A two-electron ZnO quantum dot in a magnetic field

Two electrons move in a continuous plane with ħω₀ = 1 meV of parabolic confinement and a perpendicular field of 3 T. ZnO is modelled by one band with m* = 0.3, dielectric constant 8.5 and |g*| = 2, taking 1 hartree = 27211.4 meV and μ_B = 0.057884 meV/T as exact. Is the ground state a singlet or a triplet?

Bounds on ε, on energies and on the fields at which levels change order are rounded outwards (lower ones down, upper ones up). Percentages come from the printed bounds.

In meV, ½ħω_c = 0.057884 × 3/0.3 = 0.578840, ħω = √(1² + 0.578840²) = 1.15545, and the effective hartree is 27211.4 × 0.3/8.5² = 112.989. So the relative motion is p² + r²/4 + λ/r with λ = √(112.989/1.15545) = 9.88878. If λ/r raises its lowest level of angular momentum m by ε, the energy is 1.15545(2 + m + ε) − 0.578840m, less 2 × 0.057884 × 3 = 0.34730 for the triplets of odd m. Only m ≥ 0 can win.

In the free state, Bazley gives ε ≥ min(λ/⟨r⟩, 2), and first order ε ≤ λ⟨r⟩/(2m + 1). The tangent 1/r ≥ 3/2a − r²/2a³ leaves an oscillator.
m | ⟨r⟩ | Bazley | a | tangent | first order
0 | √(π/2) | 2.000 | 2.8 | 5.2976 + 1(√0.0991 − 1), so 4.612 | 12.394
1 | (3/2)√(π/2) | 2.000 | 2.9 | 5.1149 + 2(√0.1891 − 1), so 3.984 | 6.197
2 | (15/8)√(π/2) | 2.000 | 3.2 | 4.6354 + 3(√0.3964 − 1), so 3.524 | 4.648
3 | (35/16)√(π/2) | 2.000 | 3.4 | 4.3627 + 4(√0.4968 − 1), so 3.182 | 3.874
4 | (315/128)√(π/2) | 2.000 | 3.6 | 4.1203 + 5(√0.5761 − 1), so 2.915 | 3.389

Now let f be that state times n powers of r. Rayleigh–Ritz gives upper bounds, and the inner projection λ/r ≥ λ|g⟩⟨g|r|g⟩⁻¹⟨g|, on the functions g = (free Hamiltonian − energy)f, gives lower ones.
m | at λ = 0 | simple bounds | n = 8
0 | 2.311 | [7.639, 16.632] | [8.48372, 8.48373]
1 | 2.540 | [7.143, 9.701] | [7.72592, 7.72593]
2 | 3.464 | [7.535, 8.835] | [7.94831, 7.94832]
3 | 3.693 | [7.370, 8.170] | [7.67182, 7.67183]
4 | 4.617 | [7.985, 8.534] | [8.21747, 8.21748]
The tangent at a = 3.9 puts m = 5 above 7.968 even with the Zeeman term, and rises by about 0.36 for each further m. So the ground state is the m = 3 triplet, with the m = 2 singlet 0.27648 to 0.27650 meV higher. Of the listed m, the simple bounds would leave m = 0, 1, 2, 3 and 4 open.

The first five m have these energies at other fields, where a higher m may lie lower.
B (T) | ħω | λ | m = 0 | m = 1 | m = 2 | m = 3 | m = 4
0 | √(1 + 0²) = 1.000 | 10.63 | [7.613, 7.614] | [7.752, 7.753] | [8.129, 8.130] | [8.674, 8.675] | [9.330, 9.331]
0.75 | √(1 + 0.14471²) = 1.0104 | 10.57 | [7.672, 7.673] | [7.581, 7.582] | [7.905, 7.906] | [8.226, 8.227] | [8.833, 8.834]
1.5 | √(1 + 0.2894²) = 1.041 | 10.42 | [7.846, 7.847] | [7.529, 7.530] | [7.810, 7.811] | [7.919, 7.920] | [8.492, 8.493]
4.5 | √(1 + 0.86826²) = 1.3243 | 9.237 | [9.400, 9.401] | [8.213, 8.214] | [8.406, 8.407] | [7.783, 7.784] | [8.346, 8.347]
6 | √(1 + 1.158²) = 1.530 | 8.594 | [10.481, 10.482] | [8.874, 8.875] | [9.061, 9.062] | [8.120, 8.121] | [8.731, 8.732]
9 | √(1 + 1.737²) = 2.004 | 7.509 | [12.866, 12.867] | [10.441, 10.442] | [10.660, 10.661] | [9.138, 9.139] | [9.906, 9.907]

These selected pairs of levels provably change order:
m | n | between (T) | width/upper end | time
0 and 1 | 2 | not resolved | – | –
0 and 1 | 3 | not resolved | – | –
0 and 1 | 4 | 0.400 and 0.465 | 14% | 0.27 s
0 and 1 | 6 | 0.45107 and 0.45109 | 0.0044% | 0.20 s
1 and 3 | 8 | 2.80282 and 2.80283 | 0.00036% | 0.24 s